Bounds on the lowest ²Σ⁺ and ⁴Σ⁺ levels of Li₃H⁷⁺ (line with spacings R, 2R/3 and R, R = 1 bohr)

Three electrons move in the continuum around fixed nuclei: Li(1), Li(2), Li(3) and H lie on a line in that order, with spacings R, 2R/3 and R, where R = 1. In atomic units Ĥ = h₁ + h₂ + h₃ + 1/r₁₂ + 1/r₁₃ + 1/r₂₃, with h = −∇²/2 − 3/r_Li(1) − 3/r_Li(2) − 3/r_Li(3) − 1/r_H. Energies omit the nuclear repulsion, 9/0.667 + 3/1 + 9/1 + 3/1.667 + 9/1.667 + 3/2.667 ≈ 33.82. The point group is C∞v, of whose rotations about the z axis only multiples of 45° are used to sort the states. In each of the sectors ²Σ⁺ (totally symmetric) and ⁴Σ⁺, the levels are E₀ ≤ E₁ ≤ …, with each multiplet counted once. Enclose E₀.

Bounds are rounded outwards (lower ones and ρ down, upper ones up). Percentage gaps come from the printed numbers.

The simplest bound unites the centres. With the hydrogen-like g_A = −∇²/2 − 10/r_A, h = (3/10)g_Li(1) + (3/10)g_Li(2) + (3/10)g_Li(3) + (1/10)g_H, so dropping the repulsion and filling each g's shells gives at least −112.5 for doublets (1s² 2s) and −75 for quartets (1s 2s 2p). The states of h below −2.27 are counted by the eigenvalues above 1 of its Birman–Schwinger kernel. Expanding that in 2024 Sturmians, with a bound on the rest, shows that eigenvalue number 32 is at most 0.981, so there are only 31: 11×σ + 6×π + 3×δ + φ. Gaussian orbitals |i⟩ approximate those, and 3×σ + 2×π more allow for correlation. Bounds on their residuals prove h ≥ Σ eᵢ|i⟩⟨i| − 2.27(1 − P), where P projects on all 38. These are the main ones used below, with their radius about the centre of charge, their mean inverse distance from each kind of centre (which shows where they sit) and their e:

orbital | √⟨r²⟩ | ⟨1/r_Li(1)⟩ | ⟨1/r_Li(2)⟩ | ⟨1/r_Li(3)⟩ | ⟨1/r_H⟩ | e
1σ | 0.558 | 0.88 | 2.78 | 2.27 | 0.72 | −13.113
2σ | 0.951 | 2.08 | 1.39 | 1.58 | 0.61 | −10.122
3σ | 1.01 | 1.86 | 1.81 | 1.60 | 0.72 | −8.414
1π | 0.997 | 0.80 | 1.28 | 1.12 | 0.61 | −6.662
4σ | 1.4 | 0.72 | 0.92 | 1.15 | 0.94 | −5.545
5σ | 1.6 | 0.63 | 0.95 | 0.87 | 1.13 | −4.971
1δ | 1.6 | 0.61 | 0.77 | 0.71 | 0.50 | −4.065
6σ | 2.0 | 0.95 | 0.75 | 0.55 | 0.51 | −4.004
1φ | 2.3 | 0.45 | 0.51 | 0.49 | 0.40 | −2.665

Without repulsion a configuration has its bare energy, the sum of its e. Bazley's projection restores part of the repulsion: by Cauchy–Schwarz, 1/r₁₂ is at least the operator that is (Q r₁₂ Q)⁻¹ on a set Q of orbital pairs and 0 elsewhere. One use of it is to split Ĥ into pairs, as half the sum of hᵢ + hⱼ + 2/rᵢⱼ. Each term is then above −21.433 (³Σ⁺) as a triplet and −22.956 (¹Σ⁺) as a singlet. That gives (3/4)(−21.433 − 22.956) ≥ −33.292 for doublets, which have on average 3/2 pairs of each kind, and (3/2)(−21.433) ≥ −32.150 for quartets, whose three pairs are all triplets. With the three projected repulsions kept together, a state with an electron outside P is only known to lie above the other two electrons' bound plus that electron's −2.27. That is a ceiling on the bounds, at −24.518 − 2.27 = −26.788 for doublets and −22.307 − 2.27 = −24.577 for quartets. With all pairs in Q, the sectors with the lowest bounds are:

sector | lowest configuration | bare | configurations | E₀ ≥
²Σ⁺ | (1σ)² 2σ | −13.113 − 13.113 − 10.122 = −36.348 | 2189 | −32.670
²Π | (1σ)² 1π | −13.113 − 13.113 − 6.662 = −32.888 | 3086 | −29.186
²Δ | (1σ)² 1δ | −13.113 − 13.113 − 4.065 = −30.291 | 2243 | −27.266
²Φ | (1σ)² 1φ | −13.113 − 13.113 − 2.665 = −28.891 | 1483 | ceiling
⁴Σ⁺ | 1σ 2σ 3σ | −13.113 − 10.122 − 8.414 = −31.649 | 906 | −28.941
⁴Π | 1σ 2σ 1π | −13.113 − 10.122 − 6.662 = −29.897 | 1444 | −27.172
⁴Δ | 1σ 2σ 1δ | −13.113 − 10.122 − 4.065 = −27.300 | 1030 | −25.112
⁴Σ⁻ | 1σ (1π)² | −13.113 − 6.662 − 6.662 = −26.437 | 710 | ceiling
⁴Φ | 1σ 2σ 1φ | −13.113 − 10.122 − 2.665 = −25.900 | 674 | ceiling

The next bare energies in ²Σ⁺ are (1σ)² 3σ at −34.640, 1σ (2σ)² at −33.357 and (1σ)² 4σ at −31.771. The next bare energies in ⁴Σ⁺ are 1σ 2σ 4σ at −28.780, 1σ 2σ 5σ at −28.206 and 1σ 2σ 6σ at −27.239. With Q limited to pairs of the lowest orbitals (52 s in all), the ceiling and the first two levels' bounds are:

orbitals | ²Σ⁺ ceiling | E₀ ≥ | E₁ ≥ | ⁴Σ⁺ ceiling | E₀ ≥ | E₁ ≥
2 | −27.002 | −33.147 | −33.030 | −24.664 | −30.809 | −27.940
3 | −26.949 | −32.922 | −31.081 | −24.617 | −29.132 | −27.893
5 | −26.936 | −32.909 | −31.068 | −24.617 | −29.132 | −27.893
7 | −26.901 | −32.844 | −30.999 | −24.603 | −29.078 | −26.548
12 | −26.892 | −32.824 | −30.966 | −24.598 | −29.053 | −26.536
18 | −26.877 | −32.803 | −30.928 | −24.596 | −29.031 | −26.498
31 | −26.868 | −32.783 | −30.899 | −24.590 | −29.006 | −26.482
34 | −26.847 | −32.744 | −30.851 | −24.581 | −28.968 | −26.458
38 | −26.788 | −32.670 | −30.745 | −24.577 | −28.941 | −26.424

For a normalized ψ of K symmetrized correlated Gaussians, λ = ⟨Ĥ⟩ is an upper bound and r = (Ĥ − λ)ψ is the residual. If λ < ρ ≤ E₁, then (Ĥ − E₀)(Ĥ − ρ) ≥ 0, which gives Temple's E₀ ≥ λ − ‖r‖²/(ρ − λ). Even with half its kinetic energy, h is certified to stay above −18.9. So with T the electrons' kinetic energy and any s > 0, Ĥ + c ≥ (T + s)/2 for c = 56.7 + s/2. Dividing the product by Ĥ + c discounts the residual's short wavelengths, and gives the weighted bound E₀ ≥ λ − μ(ρ + c)/(ρ − λ) for a certified μ ≥ 2⟨r|(T + s)⁻¹|r⟩. Both norms are rounded up far enough to cover the rounding of λ.

²Σ⁺ has ρ = −30.75, s = 10 and c = 61.7:

K | λ | ‖r‖² | μ | Temple's bound | weighted bound | seconds
4 | −31.745 | 81.5 | 0.954 | −113.7 | −61.420 | 0.4
8 | −32.089 | 65.6 | 0.546 | −81.1 | −44.710 | 0.8
16 | −32.308 | 52.5 | 0.279 | −66.1 | −37.851 | 1.8
32 | −32.412 | 33.3 | 0.120 | −52.5 | −34.647 | 4.7
64 | −32.456 | 21.8 | 0.0395 | −45.3 | −33.173 | 15
128 | −32.470 | 11.9 | 0.0111 | −39.39 | −32.670 | 49
256 | −32.4745 | 6.39 | 0.00246 | −36.18 | −32.5187 | 180

In the last row ρ − λ = 1.7245, so the weighted bound subtracts 0.00246·30.95/1.7245 ≤ 0.0442.

⁴Σ⁺ has ρ = −26.424, s = 10 and c = 61.7:

K | λ | ‖r‖² | μ | Temple's bound | weighted bound | seconds
4 | −28.233 | 85.3 | 0.853 | −75.4 | −44.867 | 0.3
8 | −28.543 | 56.4 | 0.402 | −55.2 | −35.236 | 0.7
16 | −28.728 | 50.6 | 0.200 | −50.7 | −31.791 | 1.7
32 | −28.804 | 28.9 | 0.0658 | −41.0 | −29.780 | 4.4
64 | −28.830 | 17.6 | 0.0214 | −36.15 | −29.144 | 15
128 | −28.8385 | 10.1 | 0.00514 | −33.03 | −28.9136 | 46
256 | −28.8404 | 4.63 | 0.00114 | −30.76 | −28.8571 | 160

In the last row ρ − λ = 2.4164, so the weighted bound subtracts 0.00114·35.276/2.4164 ≤ 0.0167.

Here are the lower bounds together. In brackets is each one's gap to the best upper bound, relative to the ionization energy (the ion's ground energy, from a separate trial function, less this level's upper bound: −24.384 + 32.474 = 8.090 for ²Σ⁺) and the mean electron repulsion (2.713 for ⁴Σ⁺).

method | ²Σ⁺ | ⁴Σ⁺
united centres | −112.5 (989%) | −75 (1701%)
bare | −36.348 (48%) | −31.649 (104%)
pairs | −33.292 (10%) | −32.150 (122%)
Bazley, 38 orbitals | −32.670 (2.4%) | −28.941 (3.7%)
Temple | −36.18 (46%) | −30.76 (71%)
weighted | −32.5187 (0.55%) | −28.8571 (0.62%)
E₀ ∈ | [−32.5187, −32.4745] | [−28.8571, −28.8404]

⁴Σ⁺ − ²Σ⁺ is in [3.6174, 3.6783], and the first row whose bound on ⁴Σ⁺ proves that order is "bare". Adding 33.825 for the centres puts ²Σ⁺ above 1.306, at least 14.806 above separated ground-state Li²⁺ + Li²⁺ + Li²⁺ + H⁺ (−9/2 − 9/2 − 9/2 = −13.5). Adding 33.825 for the centres puts ⁴Σ⁺ above 4.967, at least 18.467 above separated ground-state Li²⁺ + Li²⁺ + Li²⁺ + H⁺. The lowest doublet is ²Σ⁺, as the same methods give ²Π ≥ −29.186, ²Δ ≥ −27.266 and at least −26.788 in every other sector. The lowest quartet is ⁴Σ⁺, as the same methods give ⁴Π ≥ −27.172, ⁴Δ ≥ −25.112 and at least −24.577 in every other sector. The last trial functions have these means, which are not bounds (Σ runs over the electrons or their pairs, and equivalent centres are averaged):

state | kinetic energy | r₁₂ | Σ1/rᵢⱼ | Σ1/r_Li(1) | Σ1/r_Li(2) | Σ1/r_Li(3) | Σ1/r_H
²Σ⁺ | 14.824 | 1.12 | 3.575 | 4.331 | 6.260 | 5.703 | 1.991
⁴Σ⁺ | 17.998 | 1.33 | 2.713 | 4.763 | 5.772 | 5.280 | 2.105